Umbrella motion of 2-aminopyrazine

Let x measure the pyramidal distortion at the N of NH₂ in 2-aminopyrazine (SMILES Nc1cnccn1), as mass-weighted distance from planarity along a relaxed path, in units of 0.63 √u Å. In cm⁻¹, on the whole line,

H = −42.5 d²/dx² + V, V = −867.2x² + 761.8x⁴.

V was fitted to MP2/def2-TZVP energies for |x| ≤ 1.0 (rms error 4 cm⁻¹); the rounded numbers define H. Bound the lowest even and odd levels, E₀ and E₁, and their difference δ. All claims are about this model, not about experiment.

Bounds, including derived ones and any figure marked "at most", are rounded outwards (lower ones down, upper ones up). Widths, ratios and the percentage come from the printed numbers.

V has minima of −246.8 at x = ±0.754, with harmonic quantum 543.0. A tangent to V as a function of x² is an oscillator that lies under it:

V ≈ −265.2 + 31.724x² + 761.8(x² − 0.59)².

Dropping the last term gives E₀ ≥ −229, from −265.2 + √(42.5·31.724). That falls short of the best upper bound below by 90% of the zero-point energy, 182.8. The tangent at x² = 0.7 gives E₁ ≥ −98, from −373.3 + 3√(42.5·199.32).

Bazley and Fox keep part of what was dropped: R² ≥ RPR for any projector P. For that take

V = −2468.232 + 1875.28x² + 761.8(x² − 1.8)².

Its oscillator has states |n⟩ at −2468.232 + 282.311(2n + 1), and R = x² − 1.8 has ⟨n|R|n⟩ = 0.07527(2n + 1) − 1.8 and ⟨n + 2|R|n⟩ = 0.07527√((n + 1)(n + 2)). The rest of V is 761.8R². With P on the first N states of a given parity, only finitely many levels move. For N = 1, R|0⟩ = −1.725|0⟩ + 0.1065|2⟩, so the even block is

[80.2, −139.9; −139.9, −1048.0],

with lowest eigenvalue at least −1066; the first unmoved even level is 72.57. The smaller of the two bounds E₀, and is still below the tangent bound. Upper ends in the table are Ritz values in the same N + 1 states.

N | E₀ | E₁ | δ | width/final δ | time
1 | [−1066, −24] | [−528, 85] | [−504, 1151] | 15 | 7 ms
2 | [−111, −60] | [40.3, 46.4] | [100, 158] | 0.53 | 7 ms
4 | [−64.48, −63.92] | [45.21, 45.42] | [109.13, 109.90] | 0.0070 | 10 ms
6 | [−63.9694, −63.9632] | [45.3937, 45.3960] | [109.3569, 109.3654] | 7.8×10⁻⁵ | 9 ms
8 | [−63.963849, −63.963781] | [45.395738, 45.395755] | [109.35951, 109.35961] | 9.1×10⁻⁷ | 10 ms

The two brackets separate at N = 2. At N = 2 the lower bound on E₀ is off by at most 48 and the upper one by at most 4.0. The last row also gives E₂ in [375.4225, 375.4240] and E₃ in [730.0513, 730.0527]. Since E₀ < V(0) = 0, the ground state of 2-aminopyrazine dips at planarity; the higher eigenvalues of the last row's matrices show that exactly 1 level lies below the barrier. E₃ − E₂ is 3.2 times δ.

With the same V and other masses, and R chosen afresh for each:

change | kinetic coefficient | N | E₀ | δ | lower end/109.35951
D for H on the N of NH₂ | 24.3 | 10 | [−91.2519, −91.2518] | [49.889, 49.890] | 0.456
T for H on the N of NH₂ | 17.9 | 10 | [−104.692, −104.691] | [29.570, 29.571] | 0.270

Gaps and ratios use the printed bounds unless stated. Intermediate decimals and uncertified values are each rounded from full precision. The final bounds are the row N = 8, and the worked block is the row N = 1.